Bounds on the charge dispersion of a superconducting island with Josephson energy −15 cos φ − 8 cos 2φ − 8 cos 4φ − 25 cos 6φ

A superconducting island has H = 4(n − g)² + V in units of its charging energy e²/2C, with V = −15 cos φ − 8 cos 2φ − 8 cos 4φ − 25 cos 6φ. The phase φ has period 2π, and n = −i d/dφ counts Cooper pairs, with no cut-off. The offset charge is g. Bound the charge dispersion, Δ, which is the ground energy at g = ½ minus that at g = 0.

Bounds, including derived ones, are rounded outwards (lower ones down, upper ones up). The relative width of Δ's interval comes from the printed numbers.

Gauging g away makes ψ periodic at g = 0 and antiperiodic at g = ½. Let E₀ be the lowest periodic level, and E₊ and E₋ the lowest even and odd antiperiodic ones, so that Δ = min(E₊, E₋) − E₀. In z = cos φ, V = −800z⁶ + 1136z⁴ − 402z² − 15z + 25. Each of these states has the sign of a known function G, so μₜ = ∫zᵗ Gψ dφ are moments of a positive measure (Handy and Bessis). Write (H − E)Gh = GR, with primes for d/dz. Then ∫GRψ = 0 for h = zᵗ is their recursion, and their Hankel minors are nonnegative.
For E₀, with G = 1 and μ₀ = 1:
  R = (4z² − 4)h″ + 4zh′ + (−800z⁶ + 1136z⁴ − 402z² − 15z + 25 − E)h
  −800μₜ₊₆ + 1136μₜ₊₄ − 402μₜ₊₂ − 15μₜ₊₁ + [(4t² + 25) − E]μₜ − 4t(t − 1)μₜ₋₂ = 0
  μ₆ = (25 − E − 15μ₁ − 402μ₂ + 1136μ₄)/800
  μ₇ = (29μ₁ − Eμ₁ − 15μ₂ − 402μ₃ + 1136μ₅)/800
  μ₈ = (1375 − 71E − 1065μ₁ − 26492μ₂ − 50Eμ₂ − 750μ₃ + 60556μ₄)/40000
  μ₄μ₆ − μ₅² = (25μ₄ − Eμ₄ − 15μ₁μ₄ − 402μ₂μ₄ + 1136μ₄² − 800μ₅²)/800 ≥ 0
For E₊, with G = cos(φ/2) and μ₀ = 1:
  R = (4z² − 4)h″ + (8z − 4)h′ + (−800z⁶ + 1136z⁴ − 402z² − 15z + 26 − E)h
  −800μₜ₊₆ + 1136μₜ₊₄ − 402μₜ₊₂ − 15μₜ₊₁ + [2(2t² + 2t + 13) − E]μₜ − 4tμₜ₋₁ − 4t(t − 1)μₜ₋₂ = 0
  μ₆ = (26 − E − 15μ₁ − 402μ₂ + 1136μ₄)/800
  μ₇ = (−4 + 34μ₁ − Eμ₁ − 15μ₂ − 402μ₃ + 1136μ₅)/800
  μ₈ = (1446 − 71E − 1465μ₁ − 26042μ₂ − 50Eμ₂ − 750μ₃ + 60556μ₄)/40000
  μ₄μ₆ − μ₅² = (26μ₄ − Eμ₄ − 15μ₁μ₄ − 402μ₂μ₄ + 1136μ₄² − 800μ₅²)/800 ≥ 0
For E₋, with G = sin(φ/2) and μ₀ = 1:
  R = (4z² − 4)h″ + (8z + 4)h′ + (−800z⁶ + 1136z⁴ − 402z² − 15z + 26 − E)h
  −800μₜ₊₆ + 1136μₜ₊₄ − 402μₜ₊₂ − 15μₜ₊₁ + [2(2t² + 2t + 13) − E]μₜ + 4tμₜ₋₁ − 4t(t − 1)μₜ₋₂ = 0
  μ₆ = (26 − E − 15μ₁ − 402μ₂ + 1136μ₄)/800
  μ₇ = (4 + 34μ₁ − Eμ₁ − 15μ₂ − 402μ₃ + 1136μ₅)/800
  μ₈ = (1446 − 71E − 665μ₁ − 26042μ₂ − 50Eμ₂ − 750μ₃ + 60556μ₄)/40000
  μ₄μ₆ − μ₅² = (26μ₄ − Eμ₄ − 15μ₁μ₄ − 402μ₂μ₄ + 1136μ₄² − 800μ₅²)/800 ≥ 0

An h with R > 0 contradicts this, and so excludes E. For G = 1 and E = −13,
  h = −z⁸ − 2z⁷ + 3z⁶ + 2z⁵ − 2.6z⁴ − 0.5z³ + 0.7z² − 0.32z + 0.15
  h′ = −8z⁷ − 14z⁶ + 18z⁵ + 10z⁴ − 10.4z³ − 1.5z² + 1.4z − 0.32
  h″ = −56z⁶ − 84z⁵ + 90z⁴ + 40z³ − 31.2z² − 3z + 1.4
  R = 800z¹⁴ + 1600z¹³ − 3536z¹² − 3872z¹¹ + 5890z¹⁰ + 3491z⁹ − 4983.6z⁸ − 1629z⁷ + 2460.4z⁶ + 488.48z⁵ − 728.7z⁴ − 78.86z³ + 107.1z² − 3.69z + 0.1
R is positive for −1 < z < 1, with minimum 0.023 at z ≈ 0.953. Here h changes sign at z ≈ 0.572. Kept only where h < 0, so that hR < 0, the test function is a trial state of energy below E, so E₀ < −13.
For G = cos(φ/2) and E = −36,
  h = z⁴ − z³ − 0.3z + 0.443
  h′ = 4z³ − 3z² − 0.3
  h″ = 12z² − 6z
  R = −800z¹⁰ + 800z⁹ + 1136z⁸ − 896z⁷ − 756.4z⁶ + 46.2z⁵ + 660.248z⁴ − 5.4z³ − 209.586z² − 3.645z + 28.666
R is positive for −1 < z < 1. As h > 0 too, the local energy E + R/h exceeds E, and E₊ > −36 (Barta).
The table has the best bounds found as more moments are used, each with an exactly checked h. Diagonalization guides the search for E.

moments up to | E₀ | E₊ | E₋ | Δ | seconds
z⁶ | [−56.1, 38.7] | [−55.2, 40.0] | [−55.2, 39.9] | ≤ 96 | 0.1
z⁸ | [−48.2, 16.3] | [−47.2, 16.4] | [−32.5, 25.3] | ≤ 64.6 | 0.1
z¹⁰ | [−34.6, 15.1] | [−31.6, 14.6] | [−26.3, 23.3] | ≤ 49.2 | 0.2
z¹² | [−27.7, 7.4] | [−26.8, 5.7] | [−4.5, 9.3] | ≤ 33.4 | 0.2
z¹⁶ | [−22.1, −18.5] | [−21.6, −19.0] | [0.8, 3.5] | ≤ 3.1 | 0.2
z²⁰ | [−20.53, −20.26] | [−20.49, −20.30] | [2.272, 2.353] | ≤ 0.23 | 0.3
z²⁴ | [−20.406, −20.390] | [−20.4029, −20.392] | [2.301, 2.321] | ≤ 0.014 | 0.5
z²⁸ | [−20.39840, −20.39767] | [−20.39821, −20.39775] | [2.31175, 2.31220] | ≤ 0.00065 | 0.7
z³² | [−20.398048, −20.398025] | [−20.397990, −20.397975] | [2.3119798, 2.3119850] | [0.000035, 0.000073] | 1
z⁴⁰ | [−20.398036728, −20.398036713] | [−20.3979826522, −20.3979826438] | [2.3119823209, 2.3119823283] | [0.0000540608, 0.0000540842] | 2

The last interval for Δ has a width of 4.3×10⁻⁴ times its midpoint. At g = ½ the ground state is even about φ = 0 in this gauge, and the first excitation energy lies in [22.7099649647, 22.7099649805].

The same method gives Δ as the capacitance is scaled, with V and the unit of energy kept. The factors 2 and 3 were not tried, as diagonalization gives too small a Δ there.

factor | Δ
0.5 | [0.0128060, 0.0128099]
1 | [0.0000540608, 0.0000540842]